Heat-bath dynamics of a solid-on-solid interface between two walls

Each site of an infinite chain has a height from 0 to 4. A configuration's weight has a factor 1/2 for each step of size 1, 1/4 for each step of size 2, 1/8 for each step of size 3, 1/16 for each step of size 4 and 4 for each site of height 0. At rate 1 each site is redrawn given all the others. Bound the generator's gap Δ in equilibrium.

All bounds are rounded outwards (lower ones down, upper ones up). The percentage width comes from the printed bounds.

Minus the generator is H = Σhᵢ, with projectors hᵢ = 1 − (conditional average over site i). In each context, with a dot for that site, the odds of 0:1:2:3:4 are
1024:64:16:4:1 in 0·0
256:64:16:4:1 in 0·1 1·0
64:16:16:4:1 in 0·2 2·0
16:4:4:4:1 in 0·3 3·0
4:1:1:1:1 in 0·4 4·0
64:64:16:4:1 in 1·1
16:16:16:4:1 in 1·2 2·1
4:4:4:4:1 in 1·3 3·1
1:1:1:1:1 in 1·4 4·1
4:4:16:4:1 in 2·2
1:1:4:4:1 in 2·3 3·2
1:1:4:4:4 in 2·4 4·2
1:1:4:16:4 in 3·3
1:1:4:16:16 in 3·4 4·3
1:1:4:16:64 in 4·4

Path coupling gives Δ ≥ κ if a one-site difference between two copies always heals faster, by κ, than it spreads. The difference heals at rate 1, and spreads at the total variation by which it shifts a neighbour's law. When the site beyond is 0, 1, 2, 3, 4, that is:
difference | either side | worst total
0/1 | 65280/378169, 16320/50809, 1776/5353, 156/493, 3/10 | 3552/5353
0/2 | 32448/112009, 8112/18073, 1512/2929, 162/319, 27/56 | 3024/2929
0/3 | 11952/32161, 2988/5797, 678/1111, 231/377, 45/76 | 462/377
0/4 | 939/2218, 939/1705, 459/707, 369/551, 117/172 | 117/86
1/2 | 5040/34441, 2016/7897, 504/1537, 54/187, 9/35 | 1008/1537
1/3 | 2460/9889, 984/2533, 246/583, 105/221, 42/95 | 210/221
1/4 | 855/2728, 342/745, 177/371, 177/323, 117/215 | 354/323
2/3 | 360/2929, 180/901, 90/319, 45/143, 36/133 | 90/143
2/4 | 81/404, 81/265, 81/203, 81/209, 138/301 | 276/301
3/4 | 21/232, 12/85, 15/77, 66/247, 264/817 | 528/817
So κ = 1 − 117/86 = −31/86, which fails.

On 2 free sites (in parentheses) between fixed ones, the slowest blocks of H are
1(25 fillings, from 00)1: eigenvalues 0, 0.566, 0.757, 0.852, 0.907, …
1(25 fillings, from 00)2 (and 1 more with this spectrum): eigenvalues 0, 0.509, 0.744, 0.844, 0.886, …
1(25 fillings, from 00)3 (and 1 more with this spectrum): eigenvalues 0, 0.486, 0.750, 0.844, 0.882, …
1(25 fillings, from 00)4 (and 1 more with this spectrum): eigenvalues 0, 0.480, 0.747, 0.853, 0.895, …
2(25 fillings, from 00)2: eigenvalues 0, 0.452, 0.704, 0.844, 0.862, …
2(25 fillings, from 00)3 (and 1 more with this spectrum): eigenvalues 0, 0.436, 0.711, 0.823, 0.873, …
2(25 fillings, from 00)4 (and 1 more with this spectrum): eigenvalues 0, 0.438, 0.706, 0.836, 0.884, …
3(25 fillings, from 00)3: eigenvalues 0, 0.420, 0.710, 0.795, 0.888, …
3(25 fillings, from 00)4 (and 1 more with this spectrum): eigenvalues 0, 0.425, 0.698, 0.814, 0.898, …
4(25 fillings, from 00)4: eigenvalues 0, 0.424, 0.687, 0.832, 0.907, …

The transfer matrix on 0, 1, 2, 3, 4 is [[64,8,4,2,1], [32,16,8,4,2], [16,8,16,8,4], [8,4,8,16,8], [4,2,4,8,16]]/16. From (2x − 1)(32x⁴ − 240x³ + 513x² − 378x + 81) = 0 its top eigenvalue is 4.484, with left vector (1, 0.1655, 0.1084, 0.06927, 0.04159) and right (1, 0.6621, 0.4337, 0.2771, 0.1664). Unrounded, these give P(0) = 0.84551, P(1) = 0.09265, P(2) = 0.03976, P(3) = 0.01623, P(4) = 0.00585.

Upper bounds. A test function Σₓe^(ikx)uₓ gives Δ ≤ f/S, its Dirichlet form over its variance, per site. Below, [w] is 1 where the string w occurs and 0 elsewhere. S is the Fourier sum of the covariances at all distances, and both come from unrounded values. The best few distinct bounds from each length of string, with k the best multiple of π/2 or π/3 for each u:
u | mean | covariance at distance 0, 1, … | k | S | f | Δ ≤
height | 0.244 | 0.432, 0.169, 0.0668 | 0 | 0.991 | 0.311 | 0.314
[0] − [2] | 0.806 | 0.236, 0.0729, 0.0253 | 0 | 0.463 | 0.190 | 0.411
[0] − [3] | 0.829 | 0.174, 0.0570, 0.0210 | 0 | 0.3569 | 0.1364 | 0.383
[0] − [4] | 0.840 | 0.146, 0.0465, 0.0169 | 0 | 0.2946 | 0.1161 | 0.395
[00] | 0.754 | 0.185, 0.104, 0.0312 | 0 | 0.4907 | 0.2543 | 0.519
[44] | 0.00130 | 0.00130, 0.000289, 0.0000632 | 0 | 0.002062 | 0.001846 | 0.896
Optimizing u on 2, 3, 4 sites (20, 100, 500 parameters, 1 s) gives Δ ≤ 0.298, 0.286, 0.281 at k = 0.

Lower bounds. Let εₘ be the least nonzero level of m consecutive terms with the worst fixed boundary. Terms more than 1 apart commute, so their products are ≥ 0, and ‖h‖ ≤ 1. Squaring the block and adding its translates, as Knabe did, then gives Δ ≥ (mεₘ − 1)/(m − 1), which no length below makes positive. More flexibly, a semidefinite program makes Σᵢⱼhᵢhⱼ/(m − |i − j|) − γΣhᵢ/m + Y⊗1 − 1⊗Y ≥ 0 on the block, where Y acts on the excited states of m − 1 terms, within each class of strings that they connect. Over all translates Y cancels and only distant products are missing, so H² ≥ γH and Δ ≥ γ.
m | largest matrix | εₘ ≥ | that boundary | unknowns in Y | γ | seconds
2 | 25 | 0.4200 | 3…3 | 250 | 0.0147 | 0.2
3 | 125 | 0.2348 | 4…4 | 7500 | 0.100 | 49

What mattered at m = 2. Each version of that inequality is limited by a worst block state (uncertified), whose products at distance 0, 1, … add up to about the best γ, in units of its energy.
version | % of its energy in the leading contexts | products by distance | γ
Y = 0 | 3·3: 30, 0·3: 13, 3·0: 13, 2·3: 11, the rest: 33 | 1.000, −1.160 | none
full | 0·4: 9, 4·0: 9, 2·3: 7, 3·2: 7, the rest: 68 | 1.0000, −0.9853 | 0.0147

So 0.100 ≤ Δ ≤ 0.281, a width of 64% of the upper bound.